Cutting a C₁₈H₁₄ dication with three hexagons into fragments: lower bounds in the Hubbard model

The neutral parent is C₁₈H₁₄, with the SMILES C=C(c1ccccc1)c1cccc2ccccc12. Its 18 carbons, numbered in that order, have one π orbital each, and the 20 bonds are 1–2–…–8, 9–10–…–18, 2–9, 3–8, 9–18 and 13–18. The Hamiltonian is H = −Σ tᵢⱼhᵢⱼ + U Σ nᵢ↑nᵢ↓, where hᵢⱼ = Σσ (c†ᵢσ cⱼσ + h.c.) hops along a bond. The hopping tᵢⱼ is 1.1 on 1–2, 0.9 on 2–3 and 2–9, and 1 on the other bonds, with U = 4.

We bound E₀, the lowest energy of this finite lattice model with 16 π electrons, using interacting pieces of at most six atoms.

Bounds are rounded outwards (lower ones down, upper ones up), unless marked “about”. Gaps and percentages come from the printed numbers.

From above, the best determinant found, which breaks spin symmetry with |n↑ − n↓| up to 0.81, gives −10.772 and a matrix-product state of bond dimension 200 gives E₀ ≤ −13.448, with a hopping energy of −19.6. For a lower bound, put xᵢ = nᵢ − 1 and qᵢ = xᵢ²/2. Since Σxᵢ = −2, the on-site terms equal 4Σqᵢ − 4, and any multiple μ(Σxᵢ + 2) can be subtracted. If H is cut into pieces, E₀ is at least the sum of their lowest eigenvalues, each taken over all electron numbers N and spins S (Anderson's bound).

Start with the bonds. Each term is shared equally among those of the 20 pieces that contain it. Here μ = −2.4, which leaves a constant of 0.8. Like pieces share a row.

piece | how many | N, S | energy ≥
−1.1h₁₂ + 4q₁ + (4/3)q₂ + 2.4x₁ + 0.8x₂ | 1 | 2, 0 | −1.406
−0.9h₂₃ + (4/3)(q₂ + q₃) + 0.8(x₂ + x₃) | 2 | 2, 0 | −1.253
−h₃₄ + (4/3)q₃ + 2q₄ + 0.8x₃ + 1.2x₄ | 6 | 2, 0 | −1.350
−h₄₅ + 2(q₄ + q₅) + 1.2(x₄ + x₅) | 9 | 2, 0 | −1.237
−h₉,₁₈ + (4/3)(q₉ + q₁₈) + 0.8(x₉ + x₁₈) | 2 | 2, 0 | −1.442

So E₀ ≥ 0.8 − 1.406 − 2×1.253 − 6×1.350 − 9×1.237 − 2×1.442 = −25.229. The pieces' ground states disagree: ⟨q₄⟩ is 0.138 in {4, 5} but 0.158 in {3, 4} (the symmetry-averaged trial state has 0.124). Moving a little of a term to the piece where it contributes the higher energy raises the sum.

The next table tunes the shares, then adds a free-electron piece that spans the whole graph (its minimum is −Σ|one-electron levels|), and then lets overlapping pieces trade terms Sᵢ·Sⱼ, xᵢxⱼ and longer hops that cancel in the sum. Each entry has its own tuned μ. A piece that lies inside a larger one is dropped. A linking piece is a bond that those rings miss, with its neighbours if that makes at most six.

pieces | how many | atoms in each | equal | tuned | free piece | trades | gap/hopping energy | seconds
bonds | 20 | 2 | −25.11 | −24.99 | −20.20 | −20.20 | 34% | 2.9
stars (an atom and its neighbours) | 17 | 3–4 | −17.41 | −16.36 | −16.36 | −16.01 | 13% | 5.9
connected triples | 27 | 3 | −18.90 | −18.07 | −17.48 | −16.71 | 17% | 9.2
hexagons with linking pieces | 5 | 6 | −15.26 | −14.60 | −14.59 | −14.40 | 4.9% | 25
connected sets of four | 42 | 4 | −18.49 | −15.74 | −15.74 | −15.53 | 11% | 39
bonds with all their neighbours | 19 | 4–6 | −17.16 | −15.45 | −15.45 | −15.10 | 8.4% | 45

For the hexagons with linking pieces, the three steps remove 36%, 1% and 10% of the equal shares' gap. Without the free piece, the tuned bonds do worse than simply dropping U, which gives about −23.51.

Here is a whole certificate on the hexagons with linking pieces, with the shares from the column “tuned” rounded. Here μ = −1.3, which leaves a constant of −1.4. A piece's slack is its mean in the trial state less its bound.

piece | copies | N, S | energy ≥ | slack
−0.3(h₁₂ + h₂₃) − 0.2h₂₉ − 0.1(h₃₄ + h₃₈) + 1.1(q₁ + q₂) + 0.9q₃ + 0.1(q₄ + q₈ + q₉) + 0.4(x₁ + x₂) + 0.3x₃ | 1 | 6, 0 | −0.684 | 0.105
−0.8h₁₂ − 0.6h₂₃ − 0.7h₂₉ − 0.3h₉,₁₀ − 0.4h₉,₁₈ + 2.9(q₁ + q₂) + 0.8q₃ + 2.2q₉ + 0.4(q₁₀ + q₁₈) + 0.9(x₁ + x₂) + 0.2x₃ + 0.5x₉ + 0.1(x₁₀ + x₁₈) | 1 | 5, 1/2 | −1.816 | 0.301
−0.9(h₃₄ + h₃₈) − (h₄₅ + h₅₆ + h₆₇ + h₇₈) + 2.3q₃ + 3.9(q₄ + q₈) + 4(q₅ + q₆ + q₇) + 0.8x₃ + 1.3(x₄ + x₅ + x₆ + x₇ + x₈) | 1 | 6, 0 | −3.699 | 0.087
−0.7h₉,₁₀ − 0.6h₉,₁₈ − (h₁₀,₁₁ + h₁₁,₁₂ + h₁₂,₁₃) − 0.5h₁₃,₁₈ + 1.7q₉ + 3.6q₁₀ + 4(q₁₁ + q₁₂) + 1.9q₁₃ + 1.5q₁₈ + 0.8x₉ + 1.2x₁₀ + 1.3(x₁₁ + x₁₂) + 0.7x₁₃ + 0.5x₁₈ | 1 | 6, 0 | −3.345 | 0.340
−(h₁₃,₁₄ + h₁₄,₁₅ + h₁₅,₁₆ + h₁₆,₁₇ + h₁₇,₁₈) − 0.5h₁₃,₁₈ + 2.1(q₁₃ + q₁₈) + 4(q₁₄ + q₁₅ + q₁₆ + q₁₇) + 0.6x₁₃ + 1.3(x₁₄ + x₁₅ + x₁₆ + x₁₇) + 0.7x₁₈ | 1 | 6, 0 | −3.714 | 0.376

So E₀ ≥ −1.4 − 0.684 − 1.816 − 3.699 − 3.345 − 3.714 = −14.658. The slacks add up to 1.209, which is this certificate's gap up to rounding, and 31% of that lies in the piece on {13, 14, 15, 16, 17, 18}. The best entry in the table of all the cuts gives −14.40 ≤ E₀ ≤ −13.448.